Solvable potentials from below for a quadratic-plus-quartic potential on the line

(a) A particle on the line has H = −d²/dx² + V with V = x⁴/2 + 9x² (ħ²/2m = 1). E₀ < E₁ < … are its levels among even states. Bound the first levels from below, each by its own solvable potential, and enclose the spacing E₁ − E₀.
(b) E₀ < E₁ < … are its levels among odd states. The rest is as in (a).

Bounds are rounded outwards (lower ones down, upper ones up). Percentages and bounds on E₁ − E₀ come from the rounded numbers as printed.

(a) By symmetry all formulas are written for x > 0.

By the min–max principle, V ≥ V₀ + C everywhere puts each level at least C above the matching level of V₀. The best V₀ can differ for each n.

Level n = 0. The harmonic potential V₀ = 5776x²/625 has levels eₙ = (76/25)(4n + 1). Since
  V − V₀ + 1/32 = x⁴/2 − 151x²/625 + 1/32 = (1/2)(x² − 1/4)² + 21x²/2500 ≥ 0
min–max gives E₀ ≥ 76/25 − 1/32 = 2407/800.

Level n = 1. The harmonic potential V₀ = 625x²/64 has levels eₙ = (25/8)(4n + 1). Since
  V − V₀ + 3/10 = x⁴/2 − 49x²/64 + 3/10 = (1/2)(x² − 49/64)² + 283/40960 ≥ 0
min–max gives E₁ ≥ 125/8 − 3/10 = 613/40.

Level n = 2. The harmonic potential V₀ = 169x²/16 has levels eₙ = (13/4)(4n + 1). Since
  V − V₀ + 5/4 = x⁴/2 − 25x²/16 + 5/4 = (1/2)(x² − 25/16)² + 15/512 ≥ 0
min–max gives E₂ ≥ 117/4 − 5/4 = 28.

Upper bounds. The eigenvalues of H on any two-dimensional subspace, its Ritz values, lie above E₀ and E₁ in turn. Take φ = e^(−13x²/8) and the orthogonal χ = (x² − 2/13)φ. Matrix elements are taken as (g, Hh) = ∫(g′h′ + Vgh). Averaging over the normalized φ², ⟨xⁿ⁺²⟩/⟨xⁿ⟩ = 2(n + 1)/13, so ⟨x²⟩ = 2/13, ⟨x⁴⟩ = 12/169, ⟨x⁶⟩ = 120/2197 and ⟨x⁸⟩ = 1680/28561. Then
  (φ, Hφ) = ⟨x⁴/2 + 313x²/16⟩ = 6/169 + 313/104 = 4117/1352
  (φ, Hχ) = ⟨x⁶/2 + 4053x⁴/208 − 989x²/104⟩ = 60/2197 + 12159/8788 − 989/676 = −229/4394
  (χ, Hχ) = ⟨x⁸/2 + 4037x⁶/208 − 12849x⁴/676 + 4369x²/676⟩ = 840/28561 + 60555/57122 − 38547/28561 + 4369/4394 = 1613/2197
  ‖χ‖² = ⟨x⁴ − 4x²/13 + 4/169⟩ = 12/169 − 8/169 + 4/169 = 8/169
The Ritz values solve (E − 4117/1352)(E − 1613/104) = 52441/913952, so E₀ ≤ 12543/1352 − √((4213/676)² + 52441/913952) < 3.041 and E₁ ≤ 12543/1352 + √((4213/676)² + 52441/913952) < 15.515.

So 3.008 ≤ E₀ ≤ 3.041 and 15.325 ≤ E₁ ≤ 15.515, which gives 12.284 ≤ E₁ − E₀ ≤ 12.507. Numerically (not certified) the levels are 3.0404, 15.5071 and 28.5383, so the lower bounds 3.008, 15.325 and 28.000 miss by 0.26%, 1.5% and 4.3% of the first spacing.

(b) Writing ψ = xf(|x|) makes f a radial function in 3 dimensions, with ∇²f = f″ + 2f′/x and weight x². Below, x stands for |x|.

Level n = 0. The harmonic potential V₀ = 961x²/100 has levels eₙ = (31/10)(4n + 3). Since
  V − V₀ + 3/16 = x⁴/2 − 61x²/100 + 3/16 = (1/2)(x² − 61/100)² + 29/20000 ≥ 0
min–max gives E₀ ≥ 93/10 − 3/16 = 729/80.

Level n = 1. The harmonic potential V₀ = 256x²/25 has levels eₙ = (16/5)(4n + 3). Since
  V − V₀ + 25/32 = x⁴/2 − 31x²/25 + 25/32 = (1/2)(x² − 5/4)² + x²/100 ≥ 0
min–max gives E₁ ≥ 112/5 − 25/32 = 3459/160.

Level n = 2. The harmonic potential V₀ = 100x²/9 has levels eₙ = (10/3)(4n + 3). Since
  V − V₀ + 9/4 = x⁴/2 − 19x²/9 + 9/4 = (1/2)(x² − 19/9)² + 7/324 ≥ 0
min–max gives E₂ ≥ 110/3 − 9/4 = 413/12.

Upper bounds. Take φ = e^(−13x²/8) and the orthogonal χ = (x² − 6/13)φ. Averaging over the normalized φ², ⟨xⁿ⁺²⟩/⟨xⁿ⟩ = 2(n + 3)/13, so ⟨x²⟩ = 6/13, ⟨x⁴⟩ = 60/169, ⟨x⁶⟩ = 840/2197 and ⟨x⁸⟩ = 15120/28561. Then
  (φ, Hφ) = ⟨x⁴/2 + 313x²/16⟩ = 30/169 + 939/104 = 12447/1352
  (φ, Hχ) = ⟨x⁶/2 + 4021x⁴/208 − 1615x²/104⟩ = 420/2197 + 60315/8788 − 4845/676 = −495/4394
  (χ, Hχ) = ⟨x⁸/2 + 3973x⁶/208 − 20923x⁴/676 + 9577x²/676⟩ = 7560/28561 + 417165/57122 − 313845/28561 + 28731/4394 = 89049/28561
  ‖χ‖² = ⟨x⁴ − 12x²/13 + 36/169⟩ = 60/169 − 72/169 + 36/169 = 24/169
The Ritz values solve (E − 12447/1352)(E − 29683/1352) = 81675/913952, so E₀ ≤ 21065/1352 − √((4309/676)² + 81675/913952) < 9.200 and E₁ ≤ 21065/1352 + √((4309/676)² + 81675/913952) < 21.962.

So 9.112 ≤ E₀ ≤ 9.200 and 21.618 ≤ E₁ ≤ 21.962, which gives 12.418 ≤ E₁ − E₀ ≤ 12.850. Numerically (not certified) the levels are 9.1987, 21.9563 and 35.2465, so the lower bounds 9.112, 21.618 and 34.416 miss by 0.68%, 2.7% and 6.5% of the first spacing.